Proving Temple's hypothesis for ¹A′, ³A′ and ³A″ in CHeH⁷⁺ (isosceles triangle with apex angle 90°, R = 0.8 bohr)

Two electrons move in the continuum around fixed nuclei: C and He are each a distance R from H, at an angle of 90°, where R = 0.8. In atomic units Ĥ = h₁ + h₂ + 1/r₁₂, with h = −∇²/2 − 6/r_C − 1/r_H − 2/r_He. Energies omit the nuclear repulsion, 2/0.8 + 6/0.8 + 12/1.131 ≈ 20.61. The point group is Cs, with C at (0.32, 0, 0), H at (−0.35, −0.44, 0) and He at (−0.79, 0.22, 0). In each of the sectors ¹A′ (totally symmetric), ³A′ and ³A″ (transforming like z), the levels are E₀ ≤ E₁ ≤ …, with each multiplet counted once. How much repulsion must a bound on E₁ keep for Temple's inequality to bound E₀?

Bounds are rounded outwards (lower ones and ρ down, upper ones up). Gaps and widths come from the printed numbers, and the gaps are rounded up.

For a normalized ψ of K symmetrized correlated Gaussians, λ = ⟨Ĥ⟩ is an upper bound and r = (Ĥ − λ)ψ is the residual. If λ < ρ ≤ E₁, then (Ĥ − E₀)(Ĥ − ρ) ≥ 0, which gives Temple's E₀ ≥ λ − ‖r‖²/(ρ − λ). Even with half its kinetic energy, h is certified to stay above −42. So with T the electrons' kinetic energy and any s > 0, Ĥ + c ≥ (T + s)/2 for c = 84 + s/2. Dividing the product by Ĥ + c discounts the residual's short wavelengths, and gives the weighted bound E₀ ≥ λ − μ(ρ + c)/(ρ − λ) for a certified μ ≥ 2⟨r|(T + s)⁻¹|r⟩. Both norms are rounded up far enough to cover the rounding of λ.

The states of h below −1.91 are counted by the eigenvalues above 1 of its Birman–Schwinger kernel. Expanding that in 1950 Sturmians, with a bound on the rest, shows that eigenvalue number 31 is at most 0.97, so there are only 30: 20×a′ + 10×a″. Gaussian orbitals |i⟩ approximate those, and 11×a′ + 4×a″ more, marked °, allow for correlation. Bounds on their residuals prove h ≥ Σ eᵢ|i⟩⟨i| − 1.91(1 − P), where P projects on all 45. These are the main ones used below, with their radius about the centre of charge, their mean inverse distance from each kind of centre (which shows where they sit) and their e:

orbital | √⟨r²⟩ | ⟨1/r_C⟩ | ⟨1/r_H⟩ | ⟨1/r_He⟩ | e
1a′ | 0.424 | 6.01 | 1.27 | 0.89 | −21.085
2a′ | 0.761 | 1.43 | 1.82 | 1.90 | −9.237
3a′ | 0.848 | 1.53 | 1.40 | 1.02 | −7.458
1a″ | 0.856 | 1.58 | 1.10 | 0.87 | −7.178
4a′ | 1.1 | 1.60 | 0.82 | 0.64 | −6.522
5a′ | 1.1 | 1.25 | 1.09 | 1.74 | −5.587
6a′ | 1.3 | 0.99 | 1.17 | 0.97 | −4.610
2a″ | 1.3 | 0.91 | 0.89 | 0.96 | −4.405
7a′ | 1.6 | 0.79 | 0.83 | 0.83 | −4.149
3a″ | 1.4 | 0.83 | 0.81 | 0.69 | −3.943
9a′ | 1.8 | 0.77 | 0.71 | 0.58 | −3.647
4a″ | 1.9 | 0.78 | 0.63 | 0.55 | −3.567
7a″ | 2.6 | 0.52 | 0.51 | 0.53 | −2.475
19a′ | 3.2 | 0.46 | 0.43 | 0.37 | −2.161
21a′° | 1.8 | 1.00 | 1.05 | 1.46 | −1.520
11a″° | 1.7 | 1.39 | 0.78 | 0.68 | −0.883
12a″° | 1.5 | 1.37 | 1.19 | 0.96 | −0.470
29a′° | 0.66 | 4.27 | 2.03 | 1.13 | 5.480

Without repulsion a configuration has its bare energy, the sum of its e. A state with an electron outside P is only known to lie above −21.085 − 1.91 = −22.995, a ceiling on every bound from these orbitals. Bazley's projection restores part of the repulsion: by Cauchy–Schwarz, 1/r₁₂ is at least the operator that is (Q r₁₂ Q)⁻¹ on a set Q of configurations and 0 elsewhere, so that replacement lowers every level. A bound is set either by an eigenvalue of the matrix inside Q or by something left outside. Q starts from the lowest two configurations. Each later step adds the lowest one outside if that holds the bound down, and otherwise the one that gains most at that step. The first few give a certificate: with their bare energies D on a diagonal and a rounded matrix M ≥ Q r₁₂ Q, completing squares in D + M⁻¹ − x leaves as many negative ones as there are eigenvalues below x. That is done with the exact M⁻¹ and shown rounded, without terms under 0.0005, and rounding M and x can leave it a little below the table's row for the same configurations. The conclusions use each table's last row, and not these short certificates. Each table also shows how far below λ the two bounds on E₀ fall with that ρ, rounded up.

¹A′ has 31·32/2 (a′⊗a′) + 14·15/2 (a″⊗a″) = 601 configurations. With K = 128 (6.0 s), λ = −38.4831293, ‖r‖² = 6.56, s = 20, c = 94 and μ = 9.63×10⁻⁶.

added to Q | its bare energy | ρ set by | ρ | ρ − λ | Temple gap | weighted gap
nothing |  | 1a′ 2a′ | −30.322 | 8.1611293 | 0.804 | 0.0000752
(1a′)² | −21.085 − 21.085 = −42.170 | 1a′ 2a′ | −30.322 | 8.1611293 | 0.804 | 0.0000752
1a′ 2a′ | −21.085 − 9.237 = −30.322 | Q's matrix | −29.215 | 9.2681293 | 0.708 | 0.0000674
1a′ 5a′ | −21.085 − 5.587 = −26.672 | Q's matrix | −29.165 | 9.3181293 | 0.705 | 0.0000671
1a′ 7a′ | −21.085 − 4.149 = −25.234 | Q's matrix | −29.150 | 9.3331293 | 0.703 | 0.0000670
1a′ 29a′° | −21.085 + 5.480 = −15.605 | Q's matrix | −29.138 | 9.3451293 | 0.702 | 0.0000669
1a′ 21a′° | −21.085 − 1.520 = −22.605 | Q's matrix | −29.126 | 9.3571293 | 0.702 | 0.0000668
all 601 |  | Q's matrix | −29.019 | 9.4641293 | 0.694 | 0.0000662

Dropping the repulsion already gives ρ > λ. For the first three, with x = −29.167:

rows of M | rows of M⁻¹, to four decimals | diagonal of D + M⁻¹ − x
0.366  −0.069  −0.039 | 2.7942  0.2465  0.1450 | −10.2088
−0.069  0.920  −0.234 | 0.2465  1.1681  0.2462 | 0.0131
−0.039  −0.234  1.149 | 0.1450  0.2462  0.9254 | 3.4204

The quadratic form is about −10.209(v₁ − 0.024v₂ − 0.014v₃)² + 3.422(v₃ + 0.073v₂)² + 0.0008v₂². Outside Q nothing is below 1a′ 3a′ at −28.543, so E₁ ≥ −29.167, against the table's −29.165.

³A′ has 31·30/2 (a′⊗a′) + 14·13/2 (a″⊗a″) = 556 configurations. With K = 256 (23 s), λ = −29.080364, ‖r‖² = 5.29, s = 20, c = 94 and μ = 2.21×10⁻⁵.

added to Q | its bare energy | ρ set by | ρ | ρ − λ | Temple gap | weighted gap
nothing |  | 1a′ 3a′ | −28.543 | 0.537364 | 9.85 | 0.002693
1a′ 2a′ | −21.085 − 9.237 = −30.322 | 1a′ 3a′ | −28.543 | 0.537364 | 9.85 | 0.002693
1a′ 3a′ | −21.085 − 7.458 = −28.543 | 1a′ 4a′ | −27.607 | 1.473364 | 3.60 | 0.000996
1a′ 4a′ | −21.085 − 6.522 = −27.607 | Q's matrix | −27.388 | 1.692364 | 3.13 | 0.000870
1a′ 9a′ | −21.085 − 3.647 = −24.732 | Q's matrix | −27.359 | 1.721364 | 3.08 | 0.000856
1a′ 6a′ | −21.085 − 4.610 = −25.695 | Q's matrix | −27.347 | 1.733364 | 3.06 | 0.000850
1a′ 19a′ | −21.085 − 2.161 = −23.246 | Q's matrix | −27.340 | 1.740364 | 3.04 | 0.000847
all 556 |  | Q's matrix | −27.237 | 1.843364 | 2.87 | 0.000801

Dropping the repulsion already gives ρ > λ. For the first three, with x = −27.391:

rows of M | rows of M⁻¹, to four decimals | diagonal of D + M⁻¹ − x
0.952  −0.042  −0.058 | 1.0567  0.0509  0.0657 | −1.8743
−0.042  0.870  0.002 | 0.0509  1.1519  0.0007 | −0.0001
−0.058  0.002  0.931 | 0.0657  0.0007  1.0782 | 0.8622

The quadratic form is about −1.874(v₁ − 0.027v₂ − 0.035v₃)² + 0.865(v₃ + 0.003v₂)² + 0.0013v₂². Outside Q nothing is below 1a′ 5a′ at −26.672, so E₁ ≥ −27.391, against the table's −27.388.

³A″ has 31·14 (a′⊗a″) = 434 configurations. With K = 256 (48 s), λ = −26.85642, ‖r‖² = 5.11, s = 20, c = 94 and μ = 4.32×10⁻⁵.

added to Q | its bare energy | ρ set by | ρ | ρ − λ | Temple gap | weighted gap
nothing |  | 1a′ 2a″ | −25.490 | 1.36642 | 3.74 | 0.00217
1a′ 1a″ | −21.085 − 7.178 = −28.263 | 1a′ 2a″ | −25.490 | 1.36642 | 3.74 | 0.00217
1a′ 2a″ | −21.085 − 4.405 = −25.490 | 1a′ 3a″ | −25.028 | 1.82842 | 2.80 | 0.00163
1a′ 3a″ | −21.085 − 3.943 = −25.028 | Q's matrix | −24.739 | 2.11742 | 2.42 | 0.00142
1a′ 7a″ | −21.085 − 2.475 = −23.560 | Q's matrix | −24.719 | 2.13742 | 2.40 | 0.00141
1a′ 11a″° | −21.085 − 0.883 = −21.968 | Q's matrix | −24.704 | 2.15242 | 2.38 | 0.00140
1a′ 12a″° | −21.085 − 0.470 = −21.555 | Q's matrix | −24.690 | 2.16642 | 2.36 | 0.00139
all 434 |  | Q's matrix | −24.656 | 2.20042 | 2.33 | 0.00137

Dropping the repulsion already gives ρ > λ. For the first three, with x = −24.74:

rows of M | rows of M⁻¹, to four decimals | diagonal of D + M⁻¹ − x
0.847  −0.148  −0.004 | 1.2034  0.1299  0.0043 | −2.3196
−0.148  1.371  −0.010 | 0.1299  0.7435  0.0056 | −0.0065
−0.004  −0.010  1.409 | 0.0043  0.0056  0.7098 | 0.4218

The quadratic form is about −2.320(v₁ − 0.056v₂ − 0.002v₃)² + 0.422(v₃ + 0.014v₂)² + 0.0007v₂². Outside Q nothing is below 1a′ 4a″ at −24.652, so E₁ ≥ −24.74, against the table's −24.739.

Below, E₀ is enclosed by λ and the smallest gap. Separate Ritz calculations bound E₁ from above. The width of E₀'s enclosure is given relative to the ionization energy (the ion's ground energy, from a separate trial function, less this level's upper bound: −21.033 + 38.483 = 17.450 for ¹A′, −21.033 + 29.080 = 8.047 for ³A′, −21.033 + 26.856 = 5.823 for ³A″).

sector | leading configurations of E₀ → E₁ (uncertified) | E₀ | width | E₁ | E₁ − E₀
¹A′ | (1a′)² (99%) → 1a′ 2a′ (97%) | [−38.4831955, −38.4831293] | 0.00038% | [−29.019, −28.919] | [9.464, 9.565]
³A′ | 1a′ 2a′ (99%) → 1a′ 3a′ (98%) | [−29.081165, −29.080364] | 0.010% | [−27.237, −27.166] | [1.843, 1.916]
³A″ | 1a′ 1a″ (98%) → 1a′ 2a″ (97%) | [−26.85779, −26.85642] | 0.024% | [−24.656, −24.581] | [2.200, 2.277]

The second Ritz value of ψ's Gaussians, −28.807 in ¹A′, −27.032 in ³A′ and −24.563 in ³A″, is above E₁ and would be a false ρ. The lowest triplet is ³A′, as the same methods give ³A″ ≥ −26.85779.